What the relaxed density matrices get wrong

Example 1: isodiazene, in def2-SVP

Isodiazene (H₂N₂, SMILES [NH2+]=[N-], with its heavy atoms numbered from the left). Its nuclei are fixed at these points, in Å:
N1 0 0 −0.445
N2 0 0 0.742
H3 0 −0.876 −1.04
H4 0 0.876 −1.04
We keep 12 electrons in 36 localized RHF/def2-SVP orbitals, and freeze 4 core electrons. Filled in Hartree–Fock: 1 = σ(N1–N2), 2 = πx(N1–N2), 3 = σ(N1–H3), 4 = σ(N1–H4), 5 = sp(N2), 6 = py(N2). Empty: 7 = σ*(N1–N2), 8 = πx*(N1–N2), 9 = σ*(N1–H3), 10 = σ*(N1–H4). Outer (empty, and beyond the valence shells): 11–19 = s, px, py, pz, dxy, dyz, dz², dxz, dx²−y² on N1; 20–28 = s, px, py, pz, dxy, dyz, dz², dxz, dx²−y² on N2; 29–32 = s, px, py, pz on H3; 33–36 = s, px, py, pz on H4.

H is the Hamiltonian in these orbitals, defined by its integrals rounded to doubles, and E₀ is its lowest singlet energy, in this finite basis and not the continuum. Energies are in millihartree, measured from the Hartree–Fock energy, rounded to −109.87889 hartree. Hartree–Fock means the solution that our iterations reach, which need not be the lowest. Bounds are proved, rounding errors included, and other numbers are only computed. The bounds are rounded outwards, and the windows between them come from the printed numbers. A solve can stop short of its optimum, usually by under 0.1 millihartree, so two solves of the same program can differ slightly.

A lower bound L comes from a semidefinite program that writes H − L as a sum of squares, plus terms that vanish at this electron number and spin. The P, Q and G conditions supply the squares O†O in which O is a sum of terms a_p a_q (P), of terms a†_p a†_q (Q), or of terms a†_p a_q and a constant (G). The T2′ condition supplies (C + u)†(C + u) + (C + v)(C + v)†, whose three-body parts cancel. Here C is a sum of cubic terms a†_p a_q a_r, and u and v are sums of single annihilators. The T1 condition supplies C†C + CC† with C a sum of terms a_p a_q a_r. For a singlet, T1 and T2′ each split by the spin of C, into a doublet and a quartet part. The quartet part of T2′ has no u or v, so it is plain T2. The dual program minimizes the energy over one- and two-electron density matrices that give the vanishing terms a zero mean and no allowed square a negative one. No real state need have these relaxed density matrices. A square's mean is a quadratic form in its coefficients, so each condition says that this form's matrix has no negative eigenvalue. To write it, we normal-order the terms with respect to Hartree–Fock, and count distinct products of spin-orbital operators as orthonormal.

An upper bound comes from a trial state, for which we try two or more choices of orbitals and starting point, suggested by a rough solve with the whole T2′ doublet, and keep the most promising. Apart from the bound, we compute the state's second-order perturbation correction, from a random sample of its terms if there are too many to sum. After the rough solve, each solve starts near the trial state's density matrices or from an earlier solution, so a relaxed value that hardly affects the lower bound can stay too close to the trial state's.

A selected-CI trial state of about 2 million determinants in localized orbitals gives E₀ ≤ −345.4, and second-order perturbation theory would lower its energy by 3.1. In the tables of lower bounds, each row adds its own conditions to P, Q and G. T2′ there means its doublet part. Some rows restrict the index triples pqr of C, but not u and v. Occupied means filled in Hartree–Fock, and outer orbitals are the empty ones beyond the valence shells. Before the bound comes the lowest eigenvalue of the added matrix at the relaxed density matrices of P, Q and G, in thousandths. A negative eigenvalue is a violation, and any above −0.05 is shown as 0.
conditions | T2′ triples | lowest eigenvalue | E₀ ≥ | window
(a) P, Q and G alone | 0 | – | −450.0 | 104.6
(b) T1 | – | −9.6 | −439.3 | 93.9
(c) T2′ with p occupied | 7776 | −26.9 | −410.7 | 65.3
(d) T2′ with at most one outer index | 8800 | −24.3 | −373.5 | 28.1
(e) T2′ in full | 46656 | −32.5 | −351.7 | 6.3

To see how each relaxation gets below the truth, we compare its density matrices with the trial state's, which are themselves only approximate. Write H as its Hartree–Fock energy plus the Fock operator and the repulsion, both normal-ordered with respect to Hartree–Fock. The class (pq|rs) holds the repulsion's terms that move one electron from q to p and another from s to r, and their adjoints, where f is a filled spin orbital and e an empty one. These are their means.
part of H | trial state | (a) | (b) | (c) | (d) | (e)
Fock operator | 398.2 | 601.6 | 585.8 | 566.3 | 476.0 | 425.0
(fe|fe), double excitations | −660.6 | −852.8 | −835.7 | −775.5 | −719.3 | −677.9
(fe|ef), exchange between a hole and a particle | 114.8 | 173.7 | 164.7 | 155.3 | 135.5 | 120.2
(ff|ee), attraction between a hole and a particle | −356.8 | −964.4 | −899.7 | −729.0 | −518.0 | −398.4
(ff|ff), scattering of two holes | 91.7 | 328.8 | 308.0 | 222.2 | 148.6 | 104.7
(ee|ee), scattering of two particles | 102.5 | 345.9 | 313.2 | 238.9 | 161.4 | 115.9
(ff|fe), a hole making a particle–hole pair | −8.3 | −33.7 | −32.8 | −23.2 | −16.7 | −10.4
(ee|fe), a particle making a particle–hole pair | −27.0 | −49.1 | −43.7 | −65.7 | −40.9 | −30.7
total, before rounding | −345.4 | −450.0 | −440.3 | −410.7 | −373.5 | −351.7
A total can fall slightly below its proved lower bound, as the relaxed density matrices aren't fully converged.

The Fock operator charges for moving electrons. These are the changes in occupation from Hartree–Fock, in thousandths, for some of the orbitals.
orbital | trial state | (a) | (b) | (c) | (d) | (e)
1 σ(N1–N2) | −28 | −34 | −34 | −41 | −29 | −30
2 πx(N1–N2) | −78 | −98 | −99 | −110 | −86 | −82
3 σ(N1–H3) | −36 | −52 | −49 | −53 | −40 | −39
5 sp(N2) | −40 | −55 | −54 | −60 | −45 | −43
6 py(N2) | −49 | −172 | −159 | −114 | −94 | −56
7 σ*(N1–N2) | 26 | 36 | 35 | 31 | 29 | 27
8 πx*(N1–N2) | 78 | 172 | 161 | 177 | 99 | 86
9 σ*(N1–H3) | 33 | 55 | 52 | 49 | 39 | 36
11 outer s(N1) | 2.7 | 5.1 | 5.0 | 3.8 | 4.4 | 3.1
12 outer px(N1) | 8 | 13 | 13 | 11 | 11 | 9
15 outer dxy(N1) | 3.6 | 5.7 | 5.5 | 4.5 | 4.5 | 3.8
29 outer s(H3) | 2.3 | 5.0 | 5.4 | 4.3 | 4.0 | 2.8
30 outer px(H3) | 1.7 | 2.4 | 2.6 | 2.2 | 2.3 | 1.8

Next we sort the amplitudes ⟨a†_a↑ a†_b↓ a_j↓ a_i↑⟩ of the double excitations by their size in the trial state. The entries are the sums of their squares, in thousandths.
size (leaving out those under 0.0003) | number | trial state | (a) | (b) | (c) | (d) | (e)
over 0.03 | 9 | 39.6 | 61.7 | 54.7 | 50.2 | 46.3 | 41.2
0.01 to 0.03 | 109 | 30.2 | 58.7 | 53.2 | 47.3 | 35.5 | 31.7
0.003 to 0.01 | 857 | 21.7 | 57.8 | 50.8 | 38.4 | 27.8 | 23.4
0.001 to 0.003 | 1915 | 6.02 | 21.2 | 17.9 | 11.6 | 8.69 | 6.88
0.0003 to 0.001 | 4051 | 1.44 | 7.79 | 6.31 | 3.82 | 2.35 | 1.77

Last, in each class, some of the single means that P, Q and G get most wrong. Each is of a†_p↑ a†_r↓ a_s↓ a_q↑, normal-ordered and in thousandths, and comes after its coefficient (pq|rs) in H.

Double excitations:
p,q,r,s | (pq|rs) | trial state | (a) | (b) | (c) | (d) | (e)
2,8,2,8: πx(N1–N2), πx*(N1–N2), πx(N1–N2), πx*(N1–N2) | 135 | −112.3 | −132.2 | −132.1 | −121.1 | −120.0 | −114.1
2,8,6,9: πx(N1–N2), πx*(N1–N2), py(N2), σ*(N1–H3) | −36 | 28.7 | 47.5 | 43.8 | 40.8 | 31.0 | 30.3
4,10,4,10: σ(N1–H4), σ*(N1–H4), σ(N1–H4), σ*(N1–H4) | 165 | −77.8 | −98.0 | −89.9 | −85.3 | −81.2 | −78.5
4,10,6,10: σ(N1–H4), σ*(N1–H4), py(N2), σ*(N1–H4) | −11 | 17.3 | 35.3 | 28.4 | 26.5 | 19.3 | 18.4
5,8,5,8: sp(N2), πx*(N1–N2), sp(N2), πx*(N1–N2) | 91 | −71.9 | −92.8 | −85.8 | −74.2 | −84.8 | −73.8
6,8,6,8: py(N2), πx*(N1–N2), py(N2), πx*(N1–N2) | 25 | −46.2 | −73.8 | −61.5 | −81.2 | −57.0 | −51.2

Exchange between a hole and a particle:
p,q,r,s | (pq|rs) | trial state | (a) | (b) | (c) | (d) | (e)
4,8,8,6: σ(N1–H4), πx*(N1–N2), πx*(N1–N2), py(N2) | 0 | −0.3 | −6.5 | −4.2 | −2.2 | −0.8 | −0.3
6,8,8,6: py(N2), πx*(N1–N2), πx*(N1–N2), py(N2) | 25 | −0.9 | 13.0 | 7.0 | 5.7 | 0.4 | −1.1
6,9,9,6: py(N2), σ*(N1–H3), σ*(N1–H3), py(N2) | 23 | 3.0 | 10.6 | 9.5 | 5.8 | 5.0 | 3.6

Attraction between a hole and a particle:
p,q,r,s | (pq|rs) | trial state | (a) | (b) | (c) | (d) | (e)
2,2,8,8: πx(N1–N2), πx(N1–N2), πx*(N1–N2), πx*(N1–N2) | 511 | −16.2 | −30.9 | −30.7 | −32.8 | −19.6 | −17.8
6,6,8,8: py(N2), py(N2), πx*(N1–N2), πx*(N1–N2) | 567 | −6.2 | −27.4 | −30.3 | −26.0 | −12.5 | −7.9

Scattering of two holes:
p,q,r,s | (pq|rs) | trial state | (a) | (b) | (c) | (d) | (e)
2,2,6,6: πx(N1–N2), πx(N1–N2), py(N2), py(N2) | 434 | 3.9 | 19.5 | 17.2 | 15.2 | 8.6 | 5.1
3,3,6,6: σ(N1–H3), σ(N1–H3), py(N2), py(N2) | 324 | 1.2 | 12.6 | 11.4 | 7.8 | 4.7 | 1.8
5,5,5,5: sp(N2), sp(N2), sp(N2), sp(N2) | 742 | 11.3 | 22.1 | 21.4 | 17.3 | 15.1 | 12.0
6,6,6,6: py(N2), py(N2), py(N2), py(N2) | 646 | 8.9 | 20.6 | 21.0 | 22.3 | 16.8 | 10.3

Scattering of two particles:
p,q,r,s | (pq|rs) | trial state | (a) | (b) | (c) | (d) | (e)
8,8,8,8: πx*(N1–N2), πx*(N1–N2), πx*(N1–N2), πx*(N1–N2) | 631 | 22.4 | 44.4 | 46.3 | 49.5 | 29.3 | 24.7
8,8,10,10: πx*(N1–N2), πx*(N1–N2), σ*(N1–H4), σ*(N1–H4) | 375 | 2.3 | 13.7 | 12.8 | 7.2 | 3.9 | 3.0
10,10,10,10: σ*(N1–H4), σ*(N1–H4), σ*(N1–H4), σ*(N1–H4) | 639 | 8.0 | 16.6 | 13.7 | 12.9 | 9.4 | 8.3

A hole making a particle–hole pair:
p,q,r,s | (pq|rs) | trial state | (a) | (b) | (c) | (d) | (e)
2,2,2,8: πx(N1–N2), πx(N1–N2), πx(N1–N2), πx*(N1–N2) | 70 | −6.5 | −10.8 | −9.5 | −10.5 | −8.0 | −7.0
2,8,6,4: πx(N1–N2), πx*(N1–N2), py(N2), σ(N1–H4) | −3 | −0.5 | −4.6 | −3.6 | −1.8 | −1.9 | −0.7
2,8,6,6: πx(N1–N2), πx*(N1–N2), py(N2), py(N2) | −103 | 2.0 | 17.9 | 12.6 | 7.7 | 5.9 | 2.6
5,6,6,7: sp(N2), py(N2), py(N2), σ*(N1–N2) | −29 | 0.3 | 5.6 | 3.5 | 0.5 | 0.9 | 0.4

A particle making a particle–hole pair:
p,q,r,s | (pq|rs) | trial state | (a) | (b) | (c) | (d) | (e)
2,8,8,12: πx(N1–N2), πx*(N1–N2), πx*(N1–N2), outer px(N1) | −58 | −0.3 | 2.2 | 1.0 | 2.0 | −0.1 | −0.3
2,21,8,21: πx(N1–N2), outer px(N2), πx*(N1–N2), outer px(N2) | −46 | 0.8 | 3.4 | 3.1 | 2.5 | 1.3 | 0.9
5,8,8,28: sp(N2), πx*(N1–N2), πx*(N1–N2), outer dx²−y²(N2) | 73 | −0.9 | −3.8 | −3.6 | −3.9 | −1.2 | −1.0
6,22,8,21: py(N2), outer py(N2), πx*(N1–N2), outer px(N2) | −84 | 1.5 | 4.8 | 4.3 | 4.2 | 2.1 | 1.7

With P, Q and G alone, 15 of the 25 errors here that have a nonzero coefficient lower the energy. Over whole classes, that relaxation's errors are 203.4 in the Fock operator, −192.2 in the double excitations, 58.9 in the exchange, −607.6 + 237.1 + 243.4 = −127.1 in the attraction and scattering together, and −25.4 − 22.1 = −47.5 in the last two classes.

Example 2: triazene with its N1–N2–N3–H6 dihedral at 0°, in 6-31G

The definitions and methods carry over from above, with every symbol now referring to this example.

Triazene (H₃N₃, SMILES NN=N, with its heavy atoms numbered from the left), with its N1–N2–N3–H6 dihedral at 0°. Its nuclei are fixed at these points, in Å:
N1 −0.114 0.144 −1.028
N2 0.05 −0.497 0.109
N3 0.111 0.083 1.177
H4 −0.197 1.162 −1.07
H5 −0.156 −0.395 −1.875
H6 0.026 1.122 1.137
We keep 18 electrons in 30 localized RHF/6-31G orbitals, and freeze 6 core electrons. Filled in Hartree–Fock: 1 = p(N1), 2 = σ(N1–N2), 3 = σ(N1–H4), 4 = σ(N1–H5), 5 = sp(N2), 6 = σ(N2–N3), 7 = π(N2–N3), 8 = sp(N3), 9 = σ(N3–H6). Empty: 10 = σ*(N1–N2), 11 = σ*(N1–H4), 12 = σ*(N1–H5), 13 = σ*(N2–N3), 14 = π*(N2–N3), 15 = σ*(N3–H6). Outer (empty, and beyond the valence shells): 16–19 = s, px, py, pz on N1; 20–23 = s, px, py, pz on N2; 24–27 = s, px, py, pz on N3; 28 = s on H4; 29 = s on H5; 30 = s on H6.

Energies are in millihartree, measured from the Hartree–Fock energy, rounded to −164.90980 hartree.

We use the doublet part of T2′, in which C has spin ½ and is a sum of terms E_pq a_r, where E_pq = a†_p↑ a_q↑ + a†_p↓ a_q↓.

A selected-CI trial state of about 2 million determinants in localized orbitals gives E₀ ≤ −358.8, and second-order perturbation theory would lower its energy by 4.4.
conditions | T2′ triples | lowest eigenvalue | E₀ ≥ | window
(a) P, Q and G alone | 0 | – | −478.3 | 119.5
(b) T2′ with p empty and q and r occupied, or the reverse | 5670 | −24.3 | −431.0 | 72.2
(c) T2′ in full | 27000 | −42.8 | −367.3 | 8.5

part of H | trial state | (a) | (b) | (c)
Fock operator | 407.9 | 616.5 | 615.0 | 443.7
(fe|fe), double excitations | −691.0 | −934.1 | −813.8 | −715.5
(fe|ef), exchange between a hole and a particle | 149.7 | 230.3 | 233.8 | 158.5
(ff|ee), attraction between a hole and a particle | −416.7 | −1261.7 | −1155.5 | −463.4
(ff|ff), scattering of two holes | 110.0 | 478.5 | 432.0 | 123.3
(ee|ee), scattering of two particles | 112.4 | 461.3 | 415.8 | 125.7
(ff|fe), a hole making a particle–hole pair | −7.8 | −35.2 | −80.0 | −11.1
(ee|fe), a particle making a particle–hole pair | −23.5 | −33.9 | −78.2 | −28.5
total, before rounding | −358.9 | −478.2 | −431.0 | −367.4
A total can fall slightly below its proved lower bound, as the relaxed density matrices aren't fully converged.

These are the changes in occupation from Hartree–Fock, in thousandths, for some of the orbitals.
orbital | trial state | (a) | (b) | (c)
1 p(N1) | −41 | −85 | −87 | −47
2 σ(N1–N2) | −31 | −40 | −43 | −33
3 σ(N1–H4) | −26 | −36 | −37 | −29
4 σ(N1–H5) | −25 | −35 | −35 | −27
5 sp(N2) | −32 | −69 | −74 | −37
6 σ(N2–N3) | −25 | −32 | −33 | −27
7 π(N2–N3) | −84 | −106 | −116 | −88
8 sp(N3) | −29 | −65 | −69 | −34
9 σ(N3–H6) | −31 | −45 | −46 | −33
10 σ*(N1–N2) | 34 | 51 | 55 | 38
11 σ*(N1–H4) | 26 | 47 | 46 | 29
12 σ*(N1–H5) | 21 | 37 | 33 | 23
13 σ*(N2–N3) | 27 | 38 | 38 | 29
14 π*(N2–N3) | 103 | 152 | 197 | 113
15 σ*(N3–H6) | 31 | 49 | 50 | 34
16 outer s(N1) | 2.8 | 5.5 | 4.6 | 3.2
17 outer px(N1) | 15 | 20 | 18 | 15
28 outer s(H4) | 2.4 | 6.3 | 5.5 | 3.1

Next we sort the amplitudes ⟨a†_a↑ a†_b↓ a_j↓ a_i↑⟩ of the double excitations by their size in the trial state.
size (leaving out those under 0.0003) | number | trial state | (a) | (b) | (c)
over 0.03 | 15 | 61.5 | 92.8 | 86.1 | 62.7
0.01 to 0.03 | 129 | 33.8 | 71.6 | 56.8 | 36.3
0.003 to 0.01 | 783 | 21.8 | 72.2 | 40.9 | 24.6
0.001 to 0.003 | 2145 | 6.66 | 41.0 | 15.7 | 8.29
0.0003 to 0.001 | 4844 | 1.66 | 19.7 | 5.17 | 2.36

Last, in each class, some of the single means that P, Q and G get most wrong.

Double excitations:
p,q,r,s | (pq|rs) | trial state | (a) | (b) | (c)
1,14,1,14: p(N1), π*(N2–N3), p(N1), π*(N2–N3) | 54 | −45.6 | −79.0 | −92.8 | −48.4
1,14,5,11: p(N1), π*(N2–N3), sp(N2), σ*(N1–H4) | 13 | −12.1 | −34.8 | −24.1 | −14.0
5,10,5,13: sp(N2), σ*(N1–N2), sp(N2), σ*(N2–N3) | 26 | −12.5 | −34.9 | −19.9 | −13.2
8,13,8,15: sp(N3), σ*(N2–N3), sp(N3), σ*(N3–H6) | 28 | −14.6 | −38.4 | −23.3 | −15.4
9,15,9,15: σ(N3–H6), σ*(N3–H6), σ(N3–H6), σ*(N3–H6) | 174 | −83.9 | −105.7 | −94.8 | −84.7

Exchange between a hole and a particle:
p,q,r,s | (pq|rs) | trial state | (a) | (b) | (c)
1,14,10,2: p(N1), π*(N2–N3), σ*(N1–N2), σ(N1–N2) | −72 | −5.2 | −9.2 | −10.2 | −5.4
1,14,14,1: p(N1), π*(N2–N3), π*(N2–N3), p(N1) | 54 | 5.8 | 13.0 | 17.0 | 7.4

Attraction between a hole and a particle:
p,q,r,s | (pq|rs) | trial state | (a) | (b) | (c)
1,1,14,14: p(N1), p(N1), π*(N2–N3), π*(N2–N3) | 349 | −5.3 | −21.3 | −21.1 | −6.1
5,5,14,14: sp(N2), sp(N2), π*(N2–N3), π*(N2–N3) | 522 | −4.6 | −20.0 | −19.3 | −5.9

Scattering of two holes:
p,q,r,s | (pq|rs) | trial state | (a) | (b) | (c)
1,1,5,5: p(N1), p(N1), sp(N2), sp(N2) | 330 | 0.9 | 15.2 | 13.1 | 1.6
1,1,7,7: p(N1), p(N1), π(N2–N3), π(N2–N3) | 289 | 2.1 | 15.2 | 13.6 | 2.8
1,1,8,8: p(N1), p(N1), sp(N3), sp(N3) | 220 | 0.8 | 14.7 | 10.5 | 1.4

Scattering of two particles:
p,q,r,s | (pq|rs) | trial state | (a) | (b) | (c)
11,11,14,14: σ*(N1–H4), σ*(N1–H4), π*(N2–N3), π*(N2–N3) | 283 | 1.5 | 12.2 | 10.9 | 2.2
14,14,14,14: π*(N2–N3), π*(N2–N3), π*(N2–N3), π*(N2–N3) | 560 | 32.6 | 50.9 | 58.5 | 34.2
14,14,15,15: π*(N2–N3), π*(N2–N3), σ*(N3–H6), σ*(N3–H6) | 403 | 2.3 | 12.5 | 11.0 | 2.8

A hole making a particle–hole pair:
p,q,r,s | (pq|rs) | trial state | (a) | (b) | (c)
1,1,1,14: p(N1), p(N1), p(N1), π*(N2–N3) | −96 | 2.4 | 8.8 | 10.6 | 3.3
1,5,14,5: p(N1), sp(N2), π*(N2–N3), sp(N2) | 12 | 1.4 | 4.9 | 5.8 | 1.6
1,7,14,7: p(N1), π(N2–N3), π*(N2–N3), π(N2–N3) | 45 | 4.8 | 8.8 | 7.1 | 5.4

A particle making a particle–hole pair:
p,q,r,s | (pq|rs) | trial state | (a) | (b) | (c)
1,14,14,14: p(N1), π*(N2–N3), π*(N2–N3), π*(N2–N3) | 58 | −1.1 | −4.5 | −6.7 | −1.7
5,11,14,14: sp(N2), σ*(N1–H4), π*(N2–N3), π*(N2–N3) | 30 | −1.4 | −4.3 | −6.8 | −1.9
7,10,14,10: π(N2–N3), σ*(N1–N2), π*(N2–N3), σ*(N1–N2) | 16 | −0.3 | −3.0 | −7.0 | −0.4
8,15,14,14: sp(N3), σ*(N3–H6), π*(N2–N3), π*(N2–N3) | −6 | 0.2 | −2.7 | −5.4 | 0.2

With P, Q and G alone, 11 of the 22 errors here that have a nonzero coefficient lower the energy. Over whole classes, that relaxation's errors are 208.6 in the Fock operator, −243.1 in the double excitations, 80.6 in the exchange, −845.0 + 368.5 + 348.9 = −127.6 in the attraction and scattering together, and −27.4 − 10.4 = −37.8 in the last two classes.

Example 3: hydrazoic acid with its N1–H bond stretched to 1.15 Å, in cc-pVDZ

The definitions and methods carry over from above, with every symbol now referring to this example.

Hydrazoic acid (HN₃, SMILES N=[N+]=[N-], with its heavy atoms numbered from the left), with its N1–H bond stretched from 1.00 to 1.15 Å. Its nuclei are fixed at these points, in Å:
N1 0.141 −1.068 0
N2 −0.038 0.105 0
N3 0.002 1.224 0
H −0.728 −1.822 0
We keep 16 electrons in 44 localized RHF/cc-pVDZ orbitals, and freeze 6 core electrons. Filled in Hartree–Fock: 1 = sp(N1), 2 = σ(N1–N2), 3 = πz(N1–N2), 4 = σ(N1–H), 5 = σ(N2–N3), 6 = π(N2–N3), 7 = πz(N2–N3), 8 = sp(N3). Empty: 9 = σ*(N1–N2), 10 = πz*(N1–N2–N3), 11 = σ*(N1–H), 12 = π*(N2–N3), 13 = σ*(N2–N3). Outer (empty, and beyond the valence shells): 14–22 = s, px, py, pz, dxy, dyz, dz², dxz, dx²−y² on N1; 23–31 = s, px, py, pz, dxy, dyz, dz², dxz, dx²−y² on N2; 32–40 = s, px, py, pz, dxy, dyz, dz², dxz, dx²−y² on N3; 41–44 = s, px, py, pz on H.

Energies are in millihartree, measured from the Hartree–Fock energy, rounded to −163.83528 hartree.

The T1 condition supplies C†C + CC† with C a sum of terms a_p a_q a_r. For a singlet, T1 and T2′ each split by the spin of C, into a doublet and a quartet part. The quartet part of T2′ has no u or v, so it is plain T2.

A selected-CI trial state of about 2 million determinants in localized orbitals gives E₀ ≤ −509.6, and second-order perturbation theory would lower its energy by 13.8. In the tables of lower bounds, each row adds its own conditions to P, Q and G. T2′ there means its doublet part.
conditions | T2′ triples | lowest eigenvalue | E₀ ≥ | window
(a) P, Q and G alone | 0 | – | −687.1 | 177.5
(b) T1 | – | −14.3 | −669.8 | 160.2
(c) T2′ with q and r occupied | 2816 | −26.7 | −641.0 | 131.4
(d) T2′ in full | 85184 | −43.9 | −531.6 | 22.0

part of H | trial state | (a) | (b) | (c) | (d)
Fock operator | 528.4 | 816.7 | 804.2 | 821.7 | 608.2
(fe|fe), double excitations | −949.2 | −1308.0 | −1274.6 | −1179.2 | −1013.8
(fe|ef), exchange between a hole and a particle | 194.3 | 316.0 | 299.4 | 313.3 | 217.3
(ff|ee), attraction between a hole and a particle | −506.0 | −1488.1 | −1370.5 | −1368.7 | −614.1
(ff|ff), scattering of two holes | 131.8 | 532.1 | 488.3 | 470.7 | 164.5
(ee|ee), scattering of two particles | 146.3 | 569.9 | 505.2 | 510.3 | 181.6
(ff|fe), a hole making a particle–hole pair | −15.0 | −42.8 | −47.9 | −58.6 | −21.2
(ee|fe), a particle making a particle–hole pair | −40.3 | −83.0 | −73.7 | −150.6 | −53.4
total, before rounding | −509.6 | −687.1 | −669.7 | −641.0 | −530.8

These are the changes in occupation from Hartree–Fock, in thousandths, for some of the orbitals.
orbital | trial state | (a) | (b) | (c) | (d)
1 sp(N1) | −50 | −90 | −88 | −92 | −63
2 σ(N1–N2) | −29 | −37 | −37 | −33 | −33
3 πz(N1–N2) | −66 | −135 | −130 | −179 | −77
4 σ(N1–H) | −46 | −65 | −65 | −63 | −53
5 σ(N2–N3) | −24 | −32 | −32 | −27 | −27
6 π(N2–N3) | −70 | −94 | −96 | −91 | −78
7 πz(N2–N3) | −68 | −111 | −110 | −129 | −77
8 sp(N3) | −33 | −53 | −51 | −51 | −39
9 σ*(N1–N2) | 26 | 44 | 42 | 48 | 30
10 πz*(N1–N2–N3) | 98 | 145 | 143 | 169 | 111
11 σ*(N1–H) | 31 | 58 | 55 | 60 | 37
12 π*(N2–N3) | 90 | 144 | 143 | 165 | 106
13 σ*(N2–N3) | 22 | 34 | 32 | 36 | 25
14 outer s(N1) | 4.5 | 6.8 | 6.9 | 6.9 | 5.1
15 outer px(N1) | 6.7 | 9.7 | 9.8 | 9.8 | 7.7
18 outer dxy(N1) | 3.5 | 5.4 | 5.4 | 5.4 | 4.1
41 outer s(H) | 1.6 | 3.6 | 3.8 | 3.3 | 2.0
42 outer px(H) | 1.0 | 1.6 | 1.7 | 1.7 | 1.3

Next we sort the amplitudes ⟨a†_a↑ a†_b↓ a_j↓ a_i↑⟩ of the double excitations by their size in the trial state.
size (leaving out those under 0.0003) | number | trial state | (a) | (b) | (c) | (d)
over 0.03 | 18 | 59.7 | 107 | 94.3 | 98.1 | 63.3
0.01 to 0.03 | 159 | 36.4 | 77.1 | 69.2 | 58.4 | 41.1
0.003 to 0.01 | 1103 | 29.7 | 81.2 | 74.8 | 54.0 | 35.5
0.001 to 0.003 | 2887 | 9.13 | 38.5 | 33.4 | 21.8 | 12.4
0.0003 to 0.001 | 6598 | 2.19 | 16.1 | 12.9 | 6.57 | 3.35

Last, in each class, some of the single means that P, Q and G get most wrong.

Double excitations:
p,q,r,s | (pq|rs) | trial state | (a) | (b) | (c) | (d)
1,12,1,12: sp(N1), π*(N2–N3), sp(N1), π*(N2–N3) | 52 | −40.7 | −67.4 | −61.7 | −68.8 | −45.1
3,10,3,10: πz(N1–N2), πz*(N1–N2–N3), πz(N1–N2), πz*(N1–N2–N3) | 113 | −84.6 | −119.3 | −109.9 | −102.2 | −86.6
4,11,4,11: σ(N1–H), σ*(N1–H), σ(N1–H), σ*(N1–H) | 164 | −91.4 | −116.9 | −107.8 | −112.6 | −93.4
6,12,6,12: π(N2–N3), π*(N2–N3), π(N2–N3), π*(N2–N3) | 156 | −101.8 | −125.6 | −121.6 | −126.8 | −103.4
7,10,7,10: πz(N2–N3), πz*(N1–N2–N3), πz(N2–N3), πz*(N1–N2–N3) | 138 | −89.4 | −118.6 | −111.8 | −112.4 | −92.1
8,12,8,12: sp(N3), π*(N2–N3), sp(N3), π*(N2–N3) | 67 | −41.4 | −68.7 | −57.4 | −68.7 | −43.6

Exchange between a hole and a particle:
p,q,r,s | (pq|rs) | trial state | (a) | (b) | (c) | (d)
1,12,10,3: sp(N1), π*(N2–N3), πz*(N1–N2–N3), πz(N1–N2) | −56 | −9.0 | −17.3 | −14.7 | −15.7 | −10.2
3,10,10,3: πz(N1–N2), πz*(N1–N2–N3), πz*(N1–N2–N3), πz(N1–N2) | 113 | 8.5 | 13.4 | 12.2 | 15.1 | 9.7
3,10,12,4: πz(N1–N2), πz*(N1–N2–N3), π*(N2–N3), σ(N1–H) | 38 | 5.5 | 12.0 | 10.1 | 11.4 | 6.4
6,12,10,7: π(N2–N3), π*(N2–N3), πz*(N1–N2–N3), πz(N2–N3) | −118 | −12.1 | −17.7 | −16.0 | −16.5 | −12.1

Attraction between a hole and a particle:
p,q,r,s | (pq|rs) | trial state | (a) | (b) | (c) | (d)
1,1,12,12: sp(N1), sp(N1), π*(N2–N3), π*(N2–N3) | 339 | −5.0 | −20.4 | −17.2 | −18.4 | −6.5
3,3,10,10: πz(N1–N2), πz(N1–N2), πz*(N1–N2–N3), πz*(N1–N2–N3) | 441 | −12.2 | −31.9 | −27.3 | −34.2 | −14.1
7,7,10,10: πz(N2–N3), πz(N2–N3), πz*(N1–N2–N3), πz*(N1–N2–N3) | 514 | −12.9 | −29.9 | −26.4 | −31.4 | −15.4

Scattering of two holes:
p,q,r,s | (pq|rs) | trial state | (a) | (b) | (c) | (d)
1,1,1,1: sp(N1), sp(N1), sp(N1), sp(N1) | 719 | 8.7 | 23.4 | 22.1 | 19.8 | 9.9
3,3,3,3: πz(N1–N2), πz(N1–N2), πz(N1–N2), πz(N1–N2) | 565 | 13.3 | 29.2 | 27.0 | 24.6 | 14.8

Scattering of two particles:
p,q,r,s | (pq|rs) | trial state | (a) | (b) | (c) | (d)
10,10,10,10: πz*(N1–N2–N3), πz*(N1–N2–N3), πz*(N1–N2–N3), πz*(N1–N2–N3) | 535 | 22.0 | 43.7 | 43.0 | 42.8 | 24.6
10,10,11,11: πz*(N1–N2–N3), πz*(N1–N2–N3), σ*(N1–H), σ*(N1–H) | 317 | 1.6 | 14.2 | 10.8 | 11.5 | 2.4
10,10,12,12: πz*(N1–N2–N3), πz*(N1–N2–N3), π*(N2–N3), π*(N2–N3) | 501 | 10.7 | 26.4 | 28.1 | 25.5 | 13.1
12,12,12,12: π*(N2–N3), π*(N2–N3), π*(N2–N3), π*(N2–N3) | 567 | 19.6 | 37.7 | 39.1 | 38.5 | 22.3

A hole making a particle–hole pair:
p,q,r,s | (pq|rs) | trial state | (a) | (b) | (c) | (d)
1,12,7,3: sp(N1), π*(N2–N3), πz(N2–N3), πz(N1–N2) | −2 | −0.6 | 4.6 | 2.7 | 6.4 | −0.6
3,3,3,10: πz(N1–N2), πz(N1–N2), πz(N1–N2), πz*(N1–N2–N3) | 92 | −2.9 | −10.7 | −8.2 | −14.7 | −3.6
3,7,10,7: πz(N1–N2), πz(N2–N3), πz*(N1–N2–N3), πz(N2–N3) | −60 | −0.4 | 4.1 | 1.9 | 7.1 | 0.0
7,7,7,10: πz(N2–N3), πz(N2–N3), πz(N2–N3), πz*(N1–N2–N3) | 28 | −3.6 | −9.2 | −7.2 | −10.6 | −4.1

A particle making a particle–hole pair:
p,q,r,s | (pq|rs) | trial state | (a) | (b) | (c) | (d)
1,12,12,12: sp(N1), π*(N2–N3), π*(N2–N3), π*(N2–N3) | 49 | −2.8 | −6.0 | −5.8 | −7.7 | −3.9
3,12,12,10: πz(N1–N2), π*(N2–N3), π*(N2–N3), πz*(N1–N2–N3) | −6 | 0.6 | 3.6 | 2.5 | 9.3 | 1.1
6,12,10,10: π(N2–N3), π*(N2–N3), πz*(N1–N2–N3), πz*(N1–N2–N3) | 39 | −2.5 | −5.9 | −4.5 | −6.0 | −3.0

With P, Q and G alone, 16 of the 26 errors here that have a nonzero coefficient lower the energy. Over whole classes, that relaxation's errors are 288.3 in the Fock operator, −358.8 in the double excitations, 121.7 in the exchange, −982.1 + 400.3 + 423.6 = −158.2 in the attraction and scattering together, and −27.8 − 42.7 = −70.5 in the last two classes.